Temple and Lehmann bounds for a double Gaussian well in the s wave

In the continuum in three dimensions, H = −∇² + V(r) (ħ = 1, mass ½), with V(r) = −15e^(−r²) + 100e^(−4r²). Bound the lowest level E with ℓ = 0, using N-term polynomials in r times r e^(−0.35r) or in r² times r e^(−0.08r²) as reduced radial functions. Errors are relative to the binding energy.

Bounds are rounded outwards (lower ones down, upper ones up). Errors and the gap come from the printed numbers.

Temple's bound, E ≥ ⟨H⟩ − σ²/(ρ − ⟨H⟩) with σ² = ⟨H²⟩ − ⟨H⟩², follows from (H − E)(H − ρ) ≥ 0. It needs a ρ above ⟨H⟩ and no higher than the rest of this sector's spectrum. Bargmann's limit on the number of levels, ∫ r max(−V, 0) dr ≈ 2.989, doesn't exclude a second one, but a validated node count does, so ρ = 0. For reference, node counting gives −0.2042 < E < −0.2041. The tables give the N-term Ritz upper bound, that state's variance and Temple bound, and Lehmann's lower bound. Brackets give errors from the middle of the node count's interval.

For u = r e^(−0.35r), Hu/u = 0.7/r − 0.1225 − 15e^(−r²) + 100e^(−4r²). ⟨1/r⟩ = 7/20 = 0.35, ⟨e^(−r²)⟩ ≈ 0.0363578 and ⟨e^(−4r²)⟩ ≈ 0.00648698, so ⟨H⟩ ≈ 0.225831. The square is 0.49/r² − 0.1715/r + 0.01500625 − 21e^(−r²)/r + 3.675e^(−r²) + 225e^(−2r²) + 140e^(−4r²)/r − 24.5e^(−4r²) − 3000e^(−5r²) + 10000e^(−8r²), so ⟨H²⟩ ≈ 0.12 − 0.06 + 0.02 − 1.02 + 0.13 + 3.55 + 2.23 − 0.16 − 14.48 + 25.58 ≈ 15.91 and σ² ≈ 15.86. As ⟨H⟩ isn't below ρ, there is no lower bound yet.
With u normalized and ru added, the matrices of 1, H and H² are S ≈ [[1, 4.28571], [4.28571, 24.4898]], H ≈ [[0.225831, −0.0193474], [−0.0193474, 0.582817]] and G ≈ [[15.9097, 3.84074], [3.84074, 2.234]]. From the unrounded entries, Ritz's equation is λ² − 1.02560λ + 0.0214365 ≈ 0.
N | Ritz | its σ² | its Temple bound | Lehmann
1 | 0.226 (211%) | 15.9 | none | none
2 | 0.022 (111%) | 0.376 | none | none
3 | 0.020 (110%) | 0.260 | none | none
4 | 0.002 (101%) | 0.271 | none | none
6 | −0.02587 (87%) | 1.209 | −46.8 (22800%) | −26.3 (12800%)
8 | −0.0694 (66%) | 3.36 | −48.5 (23700%) | −23.2 (11300%)
At N = 8 (2.1 s), the Ritz state's innermost 1% of probability carries 86% of σ², and its outermost 1% carries under 1%.

For u = r e^(−0.08r²), Hu/u = 0.48 − 0.0256r² − 15e^(−r²) + 100e^(−4r²). ⟨r²⟩ = 75/8 = 9.375, ⟨e^(−r²)⟩ = 8√29/841 ≈ 0.05122630 and ⟨e^(−4r²)⟩ = √26/676 ≈ 0.007542928, so ⟨H⟩ ≈ 0.225898. The square is 0.2304 − 0.024576r² + 0.00065536r⁴ − 14.4e^(−r²) + 0.768r²e^(−r²) + 225e^(−2r²) + 96e^(−4r²) − 5.12r²e^(−4r²) − 3000e^(−5r²) + 10000e^(−8r²), so ⟨H²⟩ ≈ 0.230 − 0.230 + 0.096 − 0.738 + 0.051 + 4.536 + 0.724 − 0.014 − 16.380 + 27.456 ≈ 15.73 and σ² ≈ 15.68. As ⟨H⟩ isn't below ρ, there is no lower bound yet.
Adding r²u gives S ≈ [[1, 9.375], [9.375, 146.484]], H ≈ [[0.225898, 0.028367], [0.028367, 23.8033]] and G ≈ [[15.7315, 2.16671], [2.16671, 21.5004]]. From the unrounded entries, Ritz's equation is λ² − 0.961911λ + 0.0917558 ≈ 0.
N | Ritz | its σ² | its Temple bound | Lehmann
1 | 0.226 (211%) | 15.7 | none | none
2 | 0.108 (153%) | 3.05 | none | none
3 | 0.094 (146%) | 3.01 | none | none
4 | 0.056 (127%) | 1.65 | none | none
6 | 0.034 (117%) | 1.23 | none | none
8 | 0.019 (109%) | 1.16 | none | none
At N = 8 (0.1 s), the Ritz state's innermost 1% of probability carries 89% of σ², and its outermost 1% carries under 1%.

With ρ = 0, the tables give at best −23.2 ≤ E ≤ −0.0694, a gap of 11300%.